Weighted cluster bounds for the periodic Anderson model on the square lattice with flux π at n = 4/3

Spin-½ electrons move on an infinite two-dimensional lattice with sites A and B in each cell. Each site i also has a second orbital, labelled i′. Each cell's bonds, with the far end's cell offset in brackets, are of two types:
  α: A–B, B–A(1,0), with t = 1
  β: A–A(0,1), with t = 1; B–B(0,1), with t = −1
Each site has four bonds.

  H = −Σ_bonds t T_ij + Σ_sites [U₂ d_i′ + ε′ n_i′ − v T_ii′],

with T_ij = Σ_σ (c†_iσ c_jσ + h.c.), n_i = n_i↑ + n_i↓ and d_i = n_i↑ n_i↓. Here U₂ = 4, ε′ = −2 and v = 2. There are n = 4/3 electrons per site, or 8/3 per cell, and e is the ground-state energy per site. How well do clusters of 2 to 4 sites, and stars, bound e from below?

Bounds are rounded outwards (lower ones down, upper ones up), and levels are rounded down unless marked “about”. Unless stated otherwise, gaps and percentages come from the printed numbers.

Single bonds. Sharing each site's terms equally among its bonds writes H − μ Σ (n_i + n_i′), with μ = −2.3, as a sum of two-site operators h.
  α, 2 per cell: h = −T_12 − 0.5(T_11′ + T_22′) + (d_1′ + d_2′) + 0.075(n_1′ + n_2′) + 0.575(n_1 + n_2). With N = 0 to 8 electrons the lowest levels are 0, −0.175 − 0.25√5 ≥ −0.7341, −1.4450, −1.4499, −1.1800, −0.2999, 0.8550, 3.275 − 0.25√5 ≥ 2.7159 and 4.6.
  β, 2 per cell: the same h as α.
A cell has ⟨Σ (n_i + n_i′)⟩ = 8/3, so e ≥ [2 × (−1.4499) + 2 × (−1.4499) − 2.3 × 8/3]/2 ≥ −5.9665.

Stars. Give each site its own terms, with μ = −2, and half of each of its bonds. Its neighbours then enter through a single orbital 2, with hopping ½√(Σt²).
  Σt² = 4 × 1², so h = −T_12 − 2 T_11′ + 4 d_1′ + 2 n_1, with lowest levels 0, 1 − √6 ≥ −1.4495, −2.3666, −2.1400, −1.3715, 2.7100 and 8 for N = 0 to 6.
So e ≥ [2 × (−2.3666) − 2 × 8/3]/2 ≥ −5.0333.

Upper bounds come from trial states. Uncorrelated sites, filled at random so as to minimize just the on-site terms, have energy about −3.8651. A Hartree–Fock state in a tripled cell (local spins up to 0.28, a net spin of 0.17 per site, orbital occupations that differ by up to 0.24 on equivalent sites) gives e ≤ −4.5552. Separate strips holding 3/4 of the bonds, in matrix-product states of bond dimension 50, give e ≤ −4.4927. A gap is the distance from a lower bound to −4.5552, relative to the energy −3.8651 + 4.5552 = 0.6901 gained over the uncorrelated sites.

Anderson's clusters. Averaging a ground state over the lattice's symmetries keeps its energy and gives equivalent terms equal means. All sites are equivalent. Symmetries may change signs of c, so within a type a hopping on a bond of opposite t counts with a minus sign. So if a cluster operator h has the same total coefficient, for each type of term, as one cell of H − μ Σ (n_i + n_i′), then 2e − (8/3)μ = ⟨h⟩, which is at least the lowest level λ of h over all sectors of particle number and Sᶻ. Each bound has its own best μ, and a cluster's means refer to a mixture of the lowest states of h with the right density. The table gives the lower bound on e when each total is shared equally, and when the shares are optimized. Sites are named by position, so B10 is site B of cell (1,0).
row | sites | shape | bonds | largest sector | equal weights | optimized | gap | seconds
(a) | A00 B00 A01 | path | 1α 1β | 400 | −5.5081 | −5.3842 | 120% | 0.4
(b) | A00 B00 A01 B01 | 4-ring | 2α 2β | 4900 | −5.1437 | −5.1437 | 85% | 8
(c) | A00 B00 B01 A10 | star | 2α 1β | 4900 | −5.3562 | −5.1438 | 85% | 8
No row reaches the star bound.

Number the sites as listed, from 1. Row (a) has bonds α 12, β 13. In its certificate, at μ = −2.22, h is the sum over rows of the coefficient times the average of the operators.
operators | equal share | mean at equal shares (uncertified) | optimized coefficient, rounded
T_ii′, total −4:
  T_11′ | 1/3 | 0.96 | −1.98
  T_22′ | 1/3 | 1.18 | −1.01
  T_33′ | 1/3 | 1.18 | −1.01
d_i′, total 8:
  d_1′ | 1/3 | 0.01 | 5.16
  d_2′ | 1/3 | 0.04 | 1.42
  d_3′ | 1/3 | 0.04 | 1.42
n_i′, total 0.44:
  n_1′ | 1/3 | 0.29 | −0.56
  n_2′ | 1/3 | 0.73 | 0.5
  n_3′ | 1/3 | 0.73 | 0.5
n_i, total 4.44:
  n_1 | 1/3 | 0.84 | 2.28
  n_2 | 1/3 | 0.70 | 1.08
  n_3 | 1/3 | 0.70 | 1.08
The terms that leave no choice add −2 T_12 − 2 T_13.
With 0, 1, 2, … electrons the lowest levels are about 0.00, −2.40, −4.52, −4.76, −4.848, −4.78, −3.97, −2.08, 0.24, 2.82, 5.84, 11.50, 17.76. The proved minimum gives e ≥ [−4.8484 − 2.22 × 8/3]/2 = −5.3842. Equal weights let ⟨n_3′⟩ exceed ⟨n_1′⟩ by 0.44, and the optimum brings both to about 0.61.

Reweighting (a) gains 0.1239, or 13% of its gap at equal weights. By the unrounded bounds of separate runs, reweighting only n_i′ with n_i gives 75% of that gain, only d_i′ gives 10% and only T_ii′ gives 9%. Reweighting all but n_i′ with n_i gives 12%, all but d_i′ gives 88% and all but T_ii′ gives 75%.

The gap 0.8290 of (a) splits among the terms of H by the difference of their uncertified means (each T as on the first bond of its type):
term | coefficient per site | mean in the bound | in the best trial state | part of the gap
T_ii′ | −2 | 1.12042 | 1.18808 | −0.1353
T_ij on α bonds | −1 | 1.01856 | 0.55276 | 0.4658
T_ij on β bonds | −1 | 1.01850 | 0.55453 | 0.4640
d_i′ | 4 | 0.02747 | 0.06087 | 0.1336
n_i′ | −2 | 0.60804 | 0.65764 | −0.0992
These approximate parts add up to 0.8289.

Result: −5.0333 ≤ e ≤ −4.5552, a gap of 69%. The lower bound comes from the stars, as worked above.